Contact forces on a line: energy bounds for AAB, AAAB, AAAAB and AAAAAB with masses 4 : 3

Particles on a continuous line, at zero total momentum, have H = Σpᵢ²/2mᵢ − Σgᵢⱼ δ(xᵢ − xⱼ), with ħ = 1, masses m_A = 4 and m_B = 3, and couplings g_AA = 3 and g_AB = 4. Like particles are bosons. Bound the bottom E of the spectrum of AAB, AAAB, AAAAB and AAAAAB, and test its stability.

Bounds given as decimals are rounded outwards (lower ones down, upper ones up), and decimal values of ε down. Percentages come from the printed numbers.

Pairs. If the kinetic energy is shared out as Σaᵢⱼpᵢⱼ², with pᵢⱼ conjugate to xᵢ − xⱼ, each attractive pair contributes at least −g²/4a. With μ the reduced mass, the naive a = 1/[2μ(N − 1)], for N particles, drops the pairs' overall motion, and Hall and Post's a = (mᵢ + mⱼ)/(2μΣm) does not. Their optimized version also mixes spectators' momenta into each pᵢⱼ (particles are numbered alphabetically). Percentages are gaps to the best upper bound, relative to its size.
For AAB, the attractive pairs AA and AB get a = (1/8, 7/48) and E ≥ −18 + 2 × (−192/7) = −510/7 (50%), or a = (2/11, 49/264) and E ≥ −99/8 + 2 × (−1056/49) ≥ −55.48 (15%). With p₁₂ = (p₁ − p₂)/2 and p₁₃ = (p₁ − p₃)/2, the shares can be a = (0.1481, 0.2037), rounded down, and E ≥ −54.47 (12%).
For AAAB, the attractive pairs AA and AB get a = (1/12, 7/72) and E ≥ 3 × (−27) + 3 × (−288/7) = −1431/7 (81%), or a = (2/15, 49/360) and E ≥ 3 × (−135/8) + 3 × (−1440/49) ≥ −138.8 (23%). With p₁₂ = (p₁ − p₂)/2 and p₁₄ = (p₁ − p₄)/2, the shares can be a = (0.1145, 0.1562), rounded down, and E ≥ −135.8 (20%).
For AAAAB, the attractive pairs AA and AB get a = (1/16, 7/96) and E ≥ 6 × (−36) + 4 × (−384/7) = −3048/7 (101%), or a = (2/19, 49/456) and E ≥ 6 × (−171/8) + 4 × (−1824/49) ≥ −277.2 (28%). With p₁₂ = (p₁ − p₂)/2 and p₁₅ = (p₁ − p₅)/2, the shares can be a = (0.093333, 0.12666), rounded down, and E ≥ −271.0 (25%).
For AAAAAB, the attractive pairs AA and AB get a = (1/20, 7/120) and E ≥ 10 × (−45) + 5 × (−480/7) = −5550/7 (115%), or a = (2/23, 49/552) and E ≥ 10 × (−207/8) + 5 × (−2208/49) ≥ −484.1 (31%). With p₁₂ = (p₁ − p₂)/2 and p₁₆ = (p₁ − p₆)/2, the shares can be a = (0.078703, 0.10648), rounded down, and E ≥ −473.8 (29%).

Orderings. Cut space into the orderings of the particles, and split each contact's g into shares y and y′ for the two orderings that meet there. In one ordering, give the particles numbers u that step up by y from left to right. Completing the squares |∂ᵢΨ + 2mᵢuᵢΨ|², with Σmu shifted to 0, absorbs those shares and leaves the energy ε = −2[Σmu² − (Σmu)²/Σm], so E ≥ min ε. One choice is y = g/2. Another is Barta's, 2mᵢuᵢ = −∂ᵢ ln ψ for ψ = exp(−Σκᵢⱼ|xᵢ − xⱼ|) with κ = μg, and then ε is ψ's local energy. Mirror images are counted together.
For AAB, κ = 6 (AA) and 48/7 (AB).
ordering | ε for y = g/2 | 2mu from ψ | its ε
AAB | −42 | −90/7, −6/7, 96/7 | −2553/49
ABA | −64 | −90/7, 0, 90/7 | −2025/49
Halving is limited by ABA, where u = (0, 2, 4) and E ≥ −2[76 − 22²/11] = −64 (32%). Barta's choice is limited by AAB, and gives E ≥ −2553/49 (7.6%).
For AAAB, κ = 6 (AA) and 48/7 (AB).
ordering | ε for y = g/2 | 2mu from ψ | its ε
AAAB | −474/5 | −132/7, −48/7, 36/7, 144/7 | −6084/49
AABA | −2038/15 | −132/7, −48/7, 48/7, 132/7 | −5028/49
Halving is limited by AABA, where u = (0, 3/2, 7/2, 11/2) and E ≥ −2[667/4 − (77/2)²/15] = −2038/15 (20%). Barta's choice is limited by AAAB, and gives E ≥ −6084/49 (9.8%).
For AAAAB, κ = 6 (AA) and 48/7 (AB).
ordering | ε for y = g/2 | 2mu from ψ | its ε
AAAAB | −3444/19 | −174/7, −90/7, −6/7, 78/7, 192/7 | −11706/49
AAABA | −4566/19 | −174/7, −90/7, −6/7, 96/7, 174/7 | −1446/7
AABAA | −260 | −174/7, −90/7, 0, 90/7, 174/7 | −9594/49
Halving is limited by AABAA, where u = (0, 3/2, 7/2, 11/2, 7) and E ≥ −2[1451/4 − (133/2)²/19] = −260 (20%). Barta's choice is limited by AAAAB, and gives E ≥ −11706/49 (10%).
For AAAAAB, κ = 6 (AA) and 48/7 (AB).
ordering | ε for y = g/2 | 2mu from ψ | its ε
AAAAAB | −7140/23 | −216/7, −132/7, −48/7, 36/7, 120/7, 240/7 | −19860/49
AAAABA | −8900/23 | −216/7, −132/7, −48/7, 36/7, 144/7, 216/7 | −17748/49
AAABAA | −9780/23 | −216/7, −132/7, −48/7, 48/7, 132/7, 216/7 | −16692/49
Halving is limited by AAABAA, where u = (0, 3/2, 3, 5, 7, 17/2) and E ≥ −2[605 − 95²/23] = −9780/23 (15%). Barta's choice is limited by AAAAAB, and gives E ≥ −19860/49 (10%).

Best shares. Maximizing min ε, with y + y′ ≥ g at each contact, is a convex problem, whose solution is rounded here. The last column compares its multipliers with the orderings' probabilities in the best one-term trial state, each rounded so that they add up to 1. For AAB:
ordering | y | ε | probability
AAB | 1.5, 2.26 | −48.54 | 0.680 / 0.667
ABA | 1.74, 1.74 | −48.45 | 0.320 / 0.333
So E ≥ −48.54, and with six decimals in y, E ≥ −48.506 (0.16%, 0.05 s).
For AAAB:
ordering | y | ε | probability
AAAB | 1.5, 1.5, 2.513 | −113.4 | 0.515 / 0.487
AABA | 1.5, 2, 1.487 | −113.4 | 0.485 / 0.513
So E ≥ −113.4, and with six decimals in y, E ≥ −113.32 (0.18%, 0.01 s).
For AAAAB:
ordering | y | ε | probability
AAAAB | 1.5, 1.5, 1.5, 2.766 | −217.2 | 0.414 / 0.391
AAABA | 1.5, 1.5, 2.255, 1.234 | −217.2 | 0.392 / 0.406
AABAA | 1.5, 1.745, 1.745, 1.5 | −217.3 | 0.194 / 0.203
So E ≥ −217.3, and with six decimals in y, E ≥ −217.14 (0.15%, 0.02 s).
For AAAAAB:
ordering | y | ε | probability
AAAAAB | 1.5, 1.5, 1.5, 1.5, 3.02 | −369.1 | 0.346 / 0.324
AAAABA | 1.5, 1.5, 1.5, 2.51, 0.98 | −369.0 | 0.329 / 0.335
AAABAA | 1.5, 1.5, 2, 1.49, 1.5 | −368.9 | 0.325 / 0.341
So E ≥ −369.1, and with six decimals in y, E ≥ −368.97 (0.12%, 0.02 s).

Upper bounds. The state exp(−Σ c × gap between neighbours) is continuous if each rate c depends only on the two groups that the gap separates, and an ordering then has weight Π1/c, as does its mirror image.
For AAB, ψ has c = 90/7 (A|AB) and 96/7 (B|AA), and the weighted mean of its ε gives E ≤ −48.35. Rates (13, 13) give −48.388, and a sum of six such terms gives −48.430 (0.2 s).
For AAAB, ψ has c = 132/7 (A|AAB), 144/7 (B|AAA) and 180/7 (AA|AB), and the weighted mean of its ε gives E ≤ −112.9. Rates (19, 20, 26) give −113.03, and a sum of six such terms gives −113.12 (1 s).
For AAAAB, ψ has c = 174/7 (A|AAAB), 192/7 (B|AAAA), 264/7 (AA|AAB) and 270/7 (AB|AAA), and the weighted mean of its ε gives E ≤ −216.4. Rates (25, 26, 38, 38) give −216.72, and a sum of six such terms gives −216.82 (1.1 s).
For AAAAAB, ψ has c = 216/7 (A|AAAAB), 240/7 (B|AAAAA), 348/7 (AA|AAAB), 360/7 (AB|AAAA) and 396/7 (AAA|AAB), and the weighted mean of its ε gives E ≤ −8460/23. Rates (31, 32, 50, 51, 57) give −368.30, and a sum of six such terms gives −368.51 (2.1 s).

Result. The same method bounds the fragments, whose energies are the break-up thresholds. For AAB, −48.506 ≤ E ≤ −48.430. The thresholds obey E(AB) ≥ −96/7 and E(AA) ≥ −9, so AAB is stable by at least 34. For AAAB, −113.32 ≤ E ≤ −113.12. The thresholds obey E(AAB) ≥ −48.51, E(AAA) ≥ −36.00 and E(AB) + E(AA) ≥ −22.72, so AAAB is stable by at least 64. For AAAAB, −217.14 ≤ E ≤ −216.82. The thresholds obey E(AAAB) ≥ −113.32, E(AAAA) ≥ −90.00, E(AAB) + E(AA) ≥ −57.51 and E(AAA) + E(AB) ≥ −49.72, so AAAAB is stable by at least 103. For AAAAAB, −368.97 ≤ E ≤ −368.51. The thresholds obey E(AAAAB) ≥ −217.14, E(AAAAA) ≥ −180.00, E(AAAB) + E(AA) ≥ −122.32 and E(AAAA) + E(AB) ≥ −103.72, and the rest are no lower than the last, so AAAAAB is stable by at least 151.